Charge transfer with six strictly correlated electrons on 11 sites of a simple cubic lattice

A finite lattice model has six electrons, at most one per site. The sites are A (1,2,0), B (1,3,0), C (1,0,1), D (1,1,1), E (0,2,1), F (1,2,1), G (1,3,1), H (0,1,2), J (1,1,2), K (2,1,2), L (2,2,2). The Coulomb pair energy 60/r is rounded to w = 60, 42, 35, 30, 27, 24, 21, 20, 19 at squared distances r² = 1, 2, 3, 4, 5, 6, 8, 9, 10. For 0 ≤ x ≤ 0.7 the mean occupations are ρ = A 0.8 − x, B 0.4, C 1 − x, D 0.8, E 0.4, F 0.5, G 0.2 + x, H 0.5, J 0.5, K 0.6, L 0.3 + x. A plan is a mixture of configurations (lists of occupied sites) with these means, and V(x) is the least mean repulsion of any plan.

The pair energies are
   B  C  D  E  F  G  H  J  K  L
A 60 27 42 42 60 42 24 27 24 27
B    19 27 35 42 60 20 21 20 24
C       60 27 30 20 35 42 35 24
D          42 60 30 42 60 42 35
E             60 42 42 35 24 27
F                60 35 42 35 42
G                   24 27 24 35
H                      60 30 27
J                         60 42
K                            60

Lower bounds. For a potential u on the sites, let c be the least of repulsion minus summed u over the 462 configurations. Averaging over a plan gives V(x) ≥ c + Σ u_i ρ_i(x), a line of slope u_G + u_L − u_A − u_C. Each u below is optimal at the stated x, and a configuration that attains c is in brackets.
1. At x = 0, u = (55, 6, 24, 91, 32, 86, 6, 16, 64, 16, 0) has c = 619 − 326 = 293 (ABCDFJ) and Σuρ = 249.8 − 73x, so V ≥ 542.8 − 73x.
2. At x = 0.7, u = (8, 0, 6, 77, 22, 81, 40, 14, 77, 43, 36) has c = 508 − 218 = 290 (ADGHKL) and Σuρ = 213.4 + 62x, so V ≥ 503.4 + 62x.
3. Lines 1 and 2 cross at x ≈ 0.29, where u = (42, 0, 41, 108, 50, 103, 30, 40, 93, 63, 48) has c = 559 − 382 = 177 (ACDEJL) and Σuρ = 357.2 − 5x, so V ≥ 534.2 − 5x.
4. Lines 1 and 3 cross at x ≈ 0.13, where u = (42, 0, 16, 83, 25, 78, 5, 15, 68, 38, 23) has c = 544 − 242 = 302 (ABCFJK) and Σuρ = 237.2 − 30x, so V ≥ 539.2 − 30x.
5. Lines 2 and 3 cross at x ≈ 0.46, where u = (14, 0, 11, 83, 25, 85, 38, 18, 76, 40, 28) has c = 563 − 276 = 287 (ADEGJK) and Σuρ = 228.1 + 41x, so V ≥ 515.1 + 41x.
6. Lines 1 and 4 cross at x ≈ 0.08, where u = (48, 4, 17, 86, 29, 81, 6, 15, 65, 15, 0) has c = 544 − 230 = 314 (ABCFHJ) and Σuρ = 228.1 − 59x, so V ≥ 542.1 − 59x.
7. Lines 3 and 5 cross at x ≈ 0.42, where u = (14, 0, 11, 83, 25, 77, 30, 18, 68, 32, 20) has c = 563 − 252 = 311 (ADEGJK) and Σuρ = 211.3 + 25x, so V ≥ 522.3 + 25x.
8. Lines 2 and 5 cross at x ≈ 0.56, where u = (10, 0, 6, 79, 22, 83, 40, 14, 73, 37, 30) has c = 544 − 246 = 298 (ADGHJL) and Σuρ = 210.2 + 54x, so V ≥ 508.2 + 54x.
9. Lines 3 and 7 cross at x ≈ 0.40, where u = (41, 0, 36, 108, 50, 102, 30, 41, 89, 53, 43) has c = 559 − 367 = 192 (ACDEJL) and Σuρ = 341.9 − 4x, so V ≥ 533.9 − 4x.
10. Lines 5 and 8 cross at x ≈ 0.53, where u = (14, 0, 10, 83, 26, 87, 40, 18, 77, 41, 30) has c = 563 − 281 = 282 (ADEGJK) and Σuρ = 230.6 + 46x, so V ≥ 512.6 + 46x.
11. Lines 5 and 10 cross at x = 0.5, where u = (14.5, 0, 11, 83.5, 26, 87, 39.5, 18.5, 77, 41, 29.5) has c = 563 − 281.5 = 281.5 (ADEGJK) and Σuρ = 232.4 + 43.5x, so V ≥ 513.9 + 43.5x.
12. Lines 5 and 11 cross at x = 0.48, where u = (14.5, 0, 11, 83.5, 25.5, 86.5, 39, 18, 76.5, 40.5, 29) has c = 563 − 279.5 = 283.5 (ADEGJK) and Σuρ = 230.9 + 42.5x, so V ≥ 514.4 + 42.5x.

Upper bounds. At both ends, and wherever the highest line changes, a plan attains it:
x = 0: 0.3 ACDEJL + 0.2 BCDFHK + 0.1 ABCFHK + 0.1 ABCFJK + 0.1 ACDEGJ + 0.1 ACDFHK + 0.1 ACDGHK costs 0.3·559 + 0.2·532 + 0.1·496 + 0.1·544 + 0.1·565 + 0.1·581 + 0.1·501 = 542.8.
Lines 1 and 6, x = 0.7/14 = 0.05: 0.25 ACDEJL + 0.25 BCDFHK + 0.2 ACDGHK + 0.1 ABCFJK + 0.1 ACEFJL + 0.05 ABDFHK + 0.05 ACDEGJ costs 0.25·559 + 0.25·532 + 0.2·501 + 0.1·544 + 0.1·554 + 0.05·563 + 0.05·565 = 539.15.
Lines 6 and 4, x = 2.9/29 = 0.1: 0.3 BCDFHK + 0.2 ACDEJL + 0.2 ACDGHK + 0.1 ABCFJL + 0.1 ACEFJL + 0.1 ADEGJK costs 0.3·532 + 0.2·559 + 0.2·501 + 0.1·529 + 0.1·554 + 0.1·563 = 536.2.
Lines 4 and 3, x = 5/25 = 0.2: 0.2 ACDGHK + 0.2 BCDFHK + 0.1 ACDEJL + 0.1 ACEFJL + 0.1 ADEGJK + 0.1 ADGHKL + 0.1 BCDFJL + 0.1 BCEFJL costs 0.2·501 + 0.2·532 + 0.1·559 + 0.1·554 + 0.1·563 + 0.1·508 + 0.1·570 + 0.1·512 = 533.2.
Lines 3 and 9, x = 0.3: 0.2 ADGHKL + 0.2 BCEFJL + 0.1 ACDEJL + 0.1 ACDGHK + 0.1 ADEGJK + 0.1 BCDFHK + 0.1 BCDFJL + 0.1 CDFGHK costs 0.2·508 + 0.2·512 + 0.1·559 + 0.1·501 + 0.1·563 + 0.1·532 + 0.1·570 + 0.1·562 = 532.7.
Lines 9 and 7, x = 11.6/29 = 0.4: 0.3 ADGHKL + 0.2 BCEFJL + 0.1 ADEGJK + 0.1 BCDFHK + 0.1 BCDFJL + 0.1 CDEGJL + 0.1 CDFGHK costs 0.3·508 + 0.2·512 + 0.1·563 + 0.1·532 + 0.1·570 + 0.1·548 + 0.1·562 = 532.3.
Lines 7 and 5, x = 7.2/16 = 0.45: 0.3 ADGHKL + 0.2 BCEFJL + 0.15 CDFGHK + 0.1 BCDFJL + 0.1 CDEGJL + 0.05 ADEGJK + 0.05 BDEGJK + 0.05 BDFHKL costs 0.3·508 + 0.2·512 + 0.15·562 + 0.1·570 + 0.1·548 + 0.05·563 + 0.05·549 + 0.05·541 = 533.55.
Lines 5 and 12, x = 0.7/1.5 = 7/15: 4/15 ADGHKL + 1/6 BCEFJL + 1/6 CDEGJL + 0.1 BDFHKL + 0.1 CDFGHK + 1/15 ADEGJK + 1/15 BCDFJL + 1/30 BCFGJK + 1/30 BDFGHK costs (4/15)·508 + (1/6)·512 + (1/6)·548 + 0.1·541 + 0.1·562 + (1/15)·563 + (1/15)·570 + (1/30)·537 + (1/30)·551 = 16027/30.
Lines 12 and 11, x = 0.5: 0.25 ADGHKL + 0.2 CDEGJL + 0.15 BCEFJL + 0.15 BDFHKL + 0.05 ADEGJK + 0.05 BCFGJK + 0.05 BDFGHK + 0.05 CDFGHK + 0.05 CDFGJL costs 0.25·508 + 0.2·548 + 0.15·512 + 0.15·541 + 0.05·563 + 0.05·537 + 0.05·551 + 0.05·562 + 0.05·609 = 535.65.
Lines 11 and 10, x = 1.3/2.5 = 0.52: 0.26 ADGHKL + 0.22 CDEGJL + 0.16 BDFHKL + 0.12 BCEFJL + 0.08 BDFGHK + 0.06 CDFGJL + 0.04 BCFGJK + 0.04 CEFGJK + 0.02 ADEGJK costs 0.26·508 + 0.22·548 + 0.16·541 + 0.12·512 + 0.08·551 + 0.06·609 + 0.04·537 + 0.04·563 + 0.02·563 = 536.52.
Lines 10 and 8, x = 4.4/8 = 0.55: 0.25 ADGHKL + 0.2 CDEGJL + 0.15 BCEFJL + 0.1 BDFHKL + 0.1 DFGHKL + 0.05 BCFGJK + 0.05 BDEGJK + 0.05 BDFGHK + 0.05 CDFGJL costs 0.25·508 + 0.2·548 + 0.15·512 + 0.1·541 + 0.1·581 + 0.05·537 + 0.05·549 + 0.05·551 + 0.05·609 = 537.9.
Lines 8 and 2, x = 4.8/8 = 0.6: 0.3 DFGHKL + 0.2 ADGHKL + 0.2 BCEFJL + 0.1 BCDGJL + 0.1 BDEGJK + 0.1 CDEGJL costs 0.3·581 + 0.2·508 + 0.2·512 + 0.1·526 + 0.1·549 + 0.1·548 = 540.6.
x = 0.7: 0.3 DFGHKL + 0.1 ADGHKL + 0.1 BCEFJL + 0.1 BCFGJL + 0.1 BDEGJL + 0.1 BDGHKL + 0.1 CDEGJL + 0.1 DEGJKL costs 0.3·581 + 0.1·508 + 0.1·512 + 0.1·530 + 0.1·542 + 0.1·500 + 0.1·548 + 0.1·585 = 546.8.
Mixing neighbouring plans attains it in between, so V is exact throughout. Its greatest sag below its end-to-end chord is 12.79, and relative to that the largest gap was 88% with 2 lines, 16% with 3 or 4, 4.4% with 5 or 6, 2.7% with 7, 1.2% with 8 or 9, 0.39% with 10 and 0.16% with 11.

At a kink two potentials are optimal, so their difference stops a combination of counts n from fluctuating:
x | slope | in every optimal plan
0.05 | −73 → −59 | 8n(J) + 7n(GL) + 6n(HK) + 5n(B) + 4n(E) + 2n(DF) = 21, and also n(BGL) = 1
0.1 | −59 → −30 | 27n(KL) + 7n(J) + 4n(H) + 3n(CG) + n(DF) − 2n(A) = 36, and also n(KL) = 1
0.2 | −30 → −5 | n(AB) = 1
0.3 | −5 → −4 | n(H) − n(AF) − 4n(J) − 5n(CL) − 10n(K) = −15
0.4 | −4 → 25 | 25n(BG) + 4n(JK) + 2n(HL) − 2n(A) = 31, and also n(AC) = 1
0.45 | 25 → 41 | n(FGJKL) = 3
7/15 | 41 → 42.5 | 2n(F) + n(GL) − n(BCH) = 1
0.5 | 42.5 → 43.5 | n(ABCD) = 2
0.52 | 43.5 → 46 | n(GL) − n(ADH) − 2n(C) = −1
0.55 | 46 → 54 | n(BGL) = 2
0.6 | 54 → 62 | 3n(KL) + 2n(J) − n(ADF) = 4, and also n(JKL) = 2
For any bias b between −59 and −30, V(x) − bx is least at x = 0.1.